Sharing out the kinetic energy in LiHeH⁵⁺ as a bent triatomic

Nuclei 1–3, of charges 3, 2, 1, are fixed in the xy plane with R₁₂ = 0.8, R₂₃ = 1.2 and an angle of 90° at 2, which the x axis bisects. An electron in ℝ³, at distances r₁, r₂, r₃ from them, has H = −½Δ − 3/r₁ − 2/r₂ − 1/r₃ in atomic units. How well do fragments of fewer than 3 nuclei bound its ground energy E from below?

Bounds are rounded outwards (lower ones down, upper ones up). Gaps, and the percentages of them closed, come from the printed bounds.

The point group is Cs, and no two sites are equivalent. The distances are
site | to 1 | to 2 | to 3
1 | 0 | 0.8 | 1.44
2 | 0.8 | 0 | 1.2
3 | 1.44 | 1.2 | 0

If H is an average of Hamiltonians with charges on fewer sites, E is at least the average of their ground energies, since H's ground state is a trial state for each of these fragments. Single atoms do best with charge 6 each and the weights 1/2, 1/3 and 1/6, which gives E ≥ −18. For more sites, a search with linear programs picks weights, and charges in steps of 0.5. Pairs are certified in spheroidal coordinates.

With nearest-neighbour pairs:
−½Δ − 4/r₁ − 1.5/r₂ (sites 0.8 apart) ≥ −9.921, weight 3/4
−½Δ − 3.5/r₂ − 4/r₃ (sites 1.2 apart) ≥ −11.051, weight 1/4
The charges add up: (3/4)(4) = 3 on {1}; (3/4)(1.5) + (1/4)(3.5) = 2 on {2}; (1/4)(4) = 1 on {3}. So E ≥ −(3/4)(9.921) − (1/4)(11.051) ≥ −10.204.

With all pairs:
−½Δ − 3/r₁ − 3/r₂ (sites 0.8 apart) ≥ −9.119, weight 2/3
−½Δ − 3/r₁ − 3/r₃ (sites 1.44 apart) ≥ −6.921, weight 1/3
The charges add up: (2/3)(3) + (1/3)(3) = 3 on {1}; (2/3)(3) = 2 on {2}; (1/3)(3) = 1 on {3}. So E ≥ −(2/3)(9.119) − (1/3)(6.921) ≥ −8.387.

All 3 nuclei together, with 12 Sturmian shells each, give −7.972 ≤ E ≤ −7.944 in 2.1 s. Gaps are measured from −7.944.
fragments | site sets tried | lower | gap/(−E) | previous gap closed | added time
atoms | 3 | −18 | 127% | – | –
nearest-neighbour pairs | 2 | −10.204 | 28% | 78% | 0.2 s
all pairs | 3 | −8.387 | 5.6% | 80% | 0.1 s

By weight, the chosen pairs are 1.01 apart, against 1.15 over all 3 pairs. Searching again without one pair takes −8.387 to −13.196 for {1,2} and −10.204 for {1,3}. The pair bound lets each fragment choose its own state, with these uncertified moments:
state | ⟨−½Δ⟩ | ⟨1/r⟩ at 1 | ⟨1/r⟩ at 2 | ⟨1/r⟩ at 3
{1,2}, charges 3, 3 | 4.81 | 2.32 | 2.32 | –
{1,3}, charges 3, 3 | 3.93 | 1.81 | – | 1.81
all 3 | 4.4 | 2.80 | 1.63 | 0.752

The nuclei repel by at least 11.24, so the −10.204 from nearest-neighbour pairs, unlike the atoms' bound, puts this geometry above −4.5, the energy of Li²⁺ and 2 distant bare nuclei.